The first gap of a non-separable three-dimensional optical lattice, without searching the zone

An atom in the infinite continuum has H = −(∂x² + 1.5∂y² + 0.75∂z²) + V, of period 2π in each coordinate, with

V = −0.5 C₁ − 0.6 C₂ − 0.4 C₃ + 0.3 C₄ − 0.2 C₅ − 0.1 C₆ + 0.2 C₇
C₁ = cos x
C₂ = cos y
C₃ = cos z
C₄ = cos x cos z
C₅ = cos y cos z
C₆ = cos 2x cos z
C₇ = cos y cos 2z

All quantities are dimensionless, and Eₙ(k) is the nth Bloch level. Bound Δ = min E₂(k) − max E₁(k).

Bounds are rounded outwards (lower ones down, upper ones up). Percentages and bounds on Δ come from the printed numbers.

First compare with separable potentials. For factors in [−1, 1], a product falls short of 1 by at most the sum of their shortfalls, and is at most the mean of their squares. Both bounds are exact at the origin:

−1 + cos x + cos z ≤ C₄ ≤ 1/2 + (1/4) cos 2x + (1/4) cos 2z
−1 + cos y + cos z ≤ C₅ ≤ 1/2 + (1/4) cos 2y + (1/4) cos 2z
−1 + cos 2x + cos z ≤ C₆ ≤ 1/2 + (1/4) cos 4x + (1/4) cos 2z
−1 + cos y + cos 2z ≤ C₇ ≤ 1/2 + (1/4) cos 2y + (1/4) cos 4z
V ≥ V₋ = −0.65 − 0.2 cos x − 0.025 cos 4x − 0.4 cos y − 0.05 cos 2y − 0.1 cos z + 0.125 cos 2z
V ≤ V₊ = 0.55 − 0.5 cos x − 0.025 cos 2x − 0.8 cos y + 0.05 cos 2y − 0.7 cos z + 0.075 cos 2z + 0.05 cos 4z

Their bands are sums of one-dimensional bands, whose edges are periodic or antiperiodic levels. Leaving out the constants:

axis | V₋: band 1 starts above | V₋: band 2 starts above | V₊: band 1 ends below
x | −0.020 | 0.344 | −0.030
y | −0.054 | 0.563 | −0.065
z | −0.009 | 0.228 | −0.214

So E₁ ≤ 0.55 − 0.03 − 0.065 − 0.214 = 0.241 and, exciting along z, E₂ ≥ −0.65 − 0.02 − 0.054 + 0.228 = −0.496. These bounds overlap, so they don't decide whether there is a gap.

Next put walls at x, y, z = ±π. Every Bloch state is allowed by free (Neumann) walls, and every state within hard (Dirichlet) walls obeys any Bloch condition. So at all k, E₂ is at least the second free level N₂, and E₁ at most the first hard level D₁. The box's states separate by parity. Term by term V ≥ −(0.5×1 + 0.6×1 + 0.4×1 + 0.3×1 + 0.2×1 + 0.1×1 + 0.2×1) = −2.3, and subdividing the cell proves V ≥ v = −1.41.

The factor cosⁿ(x/2) vanishes on the walls, and has ⟨−∂x²⟩ = n²/(8n − 4) and ⟨cos hx⟩ = n!²/[(n − h)!(n + h)!]. The product with n = 1, 1 and 1 has kinetic energy 1/4 + 3/8 + 3/16, and ⟨C₁⟩ = 1/2, ⟨C₂⟩ = 1/2, ⟨C₃⟩ = 1/2, ⟨C₄⟩ = 1/4, ⟨C₅⟩ = 1/4, ⟨C₆⟩ = 0 and ⟨C₇⟩ = 0. So D₁ ≤ 0.088.

N₂ is the least of the second all-even free level and the other parities' lowest ones.

In large bases of sines and cosines, Ritz's method and a Schur complement, with V ≥ −1.41 on the omitted functions, give:

walls | first function | its energy | lowest level | second level
free | 1 | 0 | [−0.311, −0.310] | [0.563, 0.564]
free | sin(z/2) | 0.3875 | [0.09305, 0.09306] | –
free | sin(y/2) | 0.675 | [0.487, 0.488] | –
free | sin(x/2) | 0.5 | [0.170, 0.171] | –
free | sin(y/2) sin(z/2) | 1.0125 | [0.804, 0.805] | –
free | sin(x/2) sin(z/2) | 0.9625 | [0.731, 0.732] | –
free | sin(x/2) sin(y/2) | 1.175 | [0.983, 0.984] | –
free | sin(x/2) sin(y/2) sin(z/2) | 1.5875 | [1.467, 1.468] | –
hard | cos(x/2) cos(y/2) cos(z/2) | 0.0875 | [0.02345, 0.02346] | –

So N₂ ≥ 0.09305, from the sin(z/2) level, D₁ ≤ 0.02346, and Δ ≥ 0.06959. Conversely, E₂ ≤ 0.09306 at k = (0, 0, 1/2) and E₁ ≥ 0.02345 at (1/2, 1/2, 1/2), so Δ ≤ 0.06961. Reflected in the walls, a box's states are Bloch states, and here the walls lose nothing within the precision. Smaller bases, with at least one function for each level, fall short of that upper bound on Δ as follows.

kinetic energy up to | free functions | N₂ ≥ | D₁ ≤ | Δ ≥ | relative shortfall | time
1 | 11 | −0.53 | 0.09 | −0.62 | 991% | 66 ms
2.5 | 31 | 0.053 | 0.079 | −0.026 | 137% | 0.2 s
5 | 70 | 0.0926 | 0.0253 | 0.0673 | 3.3% | 88 ms
10 | 176 | 0.09304 | 0.02347 | 0.06957 | 0.057% | 91 ms
20 | 451 | 0.09305 | 0.02346 | 0.06959 | 0.029% | 0.2 s

Moving one pair of walls to 0 and 2π gives N₂ ≥ −0.199 and D₁ ≤ 0.35 for x; N₂ ≥ −0.165 and D₁ ≤ 0.714 for y; N₂ ≥ −0.241 and D₁ ≤ 0.339 for z. Each of these fails to separate the bands.